Testing seven moments of two boson modes

The a are boson annihilation operators. Does any state have these means?
  (a) ⟨a₁a₂³⟩ = 1, ⟨a₁²a₂⟩ = 1, ⟨a₁†a₁⟩ = 0.65, ⟨a₂†a₂⟩ = 0.6, ⟨a₂†²a₁⟩ = −0.6, ⟨a₂†²a₂²⟩ = 1.2, ⟨a₁†a₂†a₁a₂⟩ = 0.9
  (b) ⟨a₁a₂³⟩ = 0.9, ⟨a₁²a₂⟩ = −0.5, ⟨a₁†a₁⟩ = 0.54, ⟨a₂†a₂⟩ = 1.52, ⟨a₂†²a₁⟩ = −0.14, ⟨a₂†²a₂²⟩ = 1.48, ⟨a₁†a₂†a₁a₂⟩ = 0.22
  (c) ⟨a₁a₂³⟩ = 0, ⟨a₁²a₂⟩ = 0, ⟨a₁†a₁⟩ = 0.45, ⟨a₂†a₂⟩ = 1.2, ⟨a₂†²a₁⟩ = 0.2, ⟨a₂†²a₂²⟩ = 0.8, ⟨a₁†a₂†a₁a₂⟩ = 0.2
  (d) ⟨a₁a₂³⟩ = 0.9, ⟨a₁²a₂⟩ = −1.3, ⟨a₁†a₁⟩ = 1.35, ⟨a₂†a₂⟩ = 0.4, ⟨a₂†²a₁⟩ = 0.1, ⟨a₂†²a₂²⟩ = 0.3, ⟨a₁†a₂†a₁a₂⟩ = 0.9

(a) For A = x₁·a₁† + x₂·a₁a₂ + x₃·a₂†² with real x, every state has ⟨A†A⟩ = xᵀMx ≥ 0. Here Mᵢⱼ is the real part of ⟨Oᵢ†Oⱼ⟩, for the operators O in A. The given means are real, so the adjoint of each operator has the same mean:
  M₁₁ = 1 + ⟨a₁†a₁⟩; M₁₂ = ⟨a₁²a₂⟩; M₁₃ = ⟨a₂†²a₁⟩
  M₂₂ = ⟨a₁†a₂†a₁a₂⟩; M₂₃ = ⟨a₁a₂³⟩
  M₃₃ = 2 + 4⟨a₂†a₂⟩ + ⟨a₂†²a₂²⟩
With the given numbers, M = [[1.65, 1, −0.6], [1, 0.9, 1], [−0.6, 1, 5.6]]. No principal 2 × 2 minor is negative. Completing squares,
  20xᵀMx = (2/9)(10x₁ + 9x₂ + 10x₃)² + (1/873)(97x₁ − 308x₃)² − (1832/97)x₃².

The squared forms are independent, so a negative coefficient makes xᵀMx negative for some x, and no state has these means. For example, A = 2a₁† − 3a₁a₂ + a₂†² demands 6 + 4⟨a₁†a₁⟩ + 4⟨a₂†a₂⟩ + 4⟨a₂†²a₁⟩ − 12⟨a₁²a₂⟩ − 6⟨a₁a₂³⟩ + 9⟨a₁†a₂†a₁a₂⟩ + ⟨a₂†²a₂²⟩ ≥ 0, but 6 + 4·0.65 + 4·0.6 + 4·(−0.6) − 12 − 6 + 9·0.9 + 1.2 = −0.1.

(b) With the given numbers, M = [[1.54, −0.5, −0.14], [−0.5, 0.22, 0.9], [−0.14, 0.9, 9.56]]. Completing squares,
  50xᵀMx = (1/11)(−25x₁ + 11x₂ + 45x₃)² + (2/1221)(111x₁ + 524x₃)² − (17299/111)x₃².

No state has these means: A = 2a₁† + 8a₁a₂ − a₂†² demands 6 + 4⟨a₁†a₁⟩ + 4⟨a₂†a₂⟩ − 4⟨a₂†²a₁⟩ + 32⟨a₁²a₂⟩ − 16⟨a₁a₂³⟩ + 64⟨a₁†a₂†a₁a₂⟩ + ⟨a₂†²a₂²⟩ ≥ 0, but 6 + 4·0.54 + 4·1.52 − 4·(−0.14) + 32·(−0.5) − 16·0.9 + 64·0.22 + 1.48 = −0.04.

(c) With the given numbers, M = [[1.45, 0, 0.2], [0, 0.2, 0], [0.2, 0, 7.6]]. Completing squares,
  20xᵀMx = 4x₂² + (1/29)(29x₁ + 4x₃)² + (4392/29)x₃².

No square has a negative coefficient, which proves nothing by itself. But the means are those of (−1 + a₁† − 2a₂† − 2a₁†a₂† + a₁†² + 2a₂†²)|0⟩, of squared norm 20.

(d) With the given numbers, M = [[2.35, −1.3, 0.1], [−1.3, 0.9, 0.9], [0.1, 0.9, 3.9]]. Completing squares,
  20xᵀMx = (2/9)(−13x₁ + 9x₂ + 9x₃)² + (4/15)(7x₁ + 15x₃)² − (163/45)x₁².

No state has these means: A = 2a₁† + 4a₁a₂ − a₂†² demands 6 + 4⟨a₁†a₁⟩ + 4⟨a₂†a₂⟩ − 4⟨a₂†²a₁⟩ + 16⟨a₁²a₂⟩ − 8⟨a₁a₂³⟩ + 16⟨a₁†a₂†a₁a₂⟩ + ⟨a₂†²a₂²⟩ ≥ 0, but 6 + 4·1.35 + 4·0.4 − 4·0.1 + 16·(−1.3) − 8·0.9 + 16·0.9 + 0.3 = −0.7.